Lattice gas on a chain with the infinite-range repulsion 243(1/3)ʳ, altered at short range

Each site of an infinite chain holds at most one classical particle, and every pair at distance r costs V(r) = 243(1/3)ʳ, except that V(1) = 27 and V(3) = 27. Bound the least energy per site, E₀, over all configurations of density θ = 1/5, 3/8, 4/7 or 5/8.

Bounds, including those on the terms of a sum, are rounded outwards (lower ones down, upper ones up). Gaps come from the printed bounds.

Number the particles along the chain. The distance from one to its k-th successor is an integer with mean k/θ. If a potential U is convex, Jensen's inequality says that it costs least when that distance takes only the two nearest integers. Summing over k gives Hubbard's lower bound.

Here V = 27, 27, 27, 3, 1, 1/3, … is not convex, as its second difference is −24 at r = 3. The greatest convex U below V differs from it in U(2) = 19 and U(3) = 11.

Another bound treats distances below R exactly, by a linear program over the frequencies of R-site windows. The positive tail can be dropped, or kept as a convex potential by extending it linearly inwards. For R = 4 the extension is 9, 7 and 5 at r = 1, 2 and 3, which leaves 18, 20 and 22 for the windows. Hubbard's bound on the convex part is then added to theirs.

At θ = 1/5, k = 1 costs at least U(5) = 1 per particle. Each further step in k adds 5 to the distances, and all those terms add at least 0.00413. The sum, times θ, gives E₀ ≥ 0.20082. Particles at ⌊k/θ⌋ repeat 10000 and have just these distances, at all of which U = V, so they are a ground state, and the same series, rounded up, gives E₀ ≤ 0.20083.

At θ = 3/8, k = 1 to 3 cost at least (U(2) + 2U(3))/3 ≥ 13.66666, (2U(5) + U(6))/3 ≥ 0.77777 and U(8) ≥ 0.03703 per particle. Each further 3 in k adds 8 to the distances, and all those terms add at least 0.00241. The sum, times θ, gives E₀ ≥ 5.4314. The most even pattern, 10100100 repeated, has E ≤ 10.4315. Domains that repeat 11000110001000 on 7/12 and 11000 on 5/12 of the chain do better, with E ≤ 5.5060. So Hubbard's bound leaves a gap of 1.4% of that energy. The table gives the lower bounds from windows, with their gaps.

R | tail dropped | tail kept
4 | 4.5000 (18%) | 5.4314 (1.4%)
6 | 5.4583 (0.87%) | 5.4684 (0.68%)
8 | 5.4999 (0.11%) | 5.5055 (0.0091%)
10 | 5.5046 (0.025%) | 5.5055 (0.0091%)

So 5.5055 ≤ E₀ ≤ 5.5060.

At θ = 4/7, k = 1 to 4 cost at least (U(1) + 3U(2))/4 = 21, (U(3) + U(4))/2 = 7, (3U(5) + U(6))/4 ≥ 0.8333 and U(7) ≥ 0.1111 per particle. Each further 4 in k adds 7 to the distances, and all those terms add at least 0.0217. The sum, times θ, gives E₀ ≥ 16.552. The most even pattern, 1101010 repeated, has E ≤ 24.553. Domains that repeat 1110011100111000 on 16/21 and 11100 on 5/21 of the chain do better, with E ≤ 20.991. So Hubbard's bound leaves a gap of 21%.

R | tail dropped | tail kept
4 | 19.285 (8.1%) | 20.933 (0.28%)
6 | 20.809 (0.87%) | 20.933 (0.28%)
8 | 20.978 (0.062%) | 20.987 (0.019%)
10 | 20.987 (0.019%) | 20.990 (0.0048%)

So 20.990 ≤ E₀ ≤ 20.991, which meet to within rounding.

At θ = 5/8, k = 1 to 5 cost at least (2U(1) + 3U(2))/5 = 22.2, (4U(3) + U(4))/5 = 9.4, (U(4) + 4U(5))/5 = 1.4, (3U(6) + 2U(7))/5 ≥ 0.244 and U(8) ≥ 0.037 per particle. Each further 5 in k adds 8 to the distances, and all those terms add at least 0.0088. The sum, times θ, gives E₀ ≥ 20.806. The most even pattern, 11011010 repeated, has E ≤ 31.807. Domains that repeat 11100 on 5/12 and 11101110011100 on 7/12 of the chain do better, with E ≤ 26.881. So Hubbard's bound leaves a gap of 23%.

R | tail dropped | tail kept
4 | 24.750 (7.9%) | 26.806 (0.28%)
6 | 26.708 (0.64%) | 26.843 (0.14%)
8 | 26.861 (0.074%) | 26.880 (0.0037%)
10 | 26.878 (0.011%) | 26.880 (0.0037%)

So 26.880 ≤ E₀ ≤ 26.881, which meet to within rounding.

The linear programs took 0.6 s.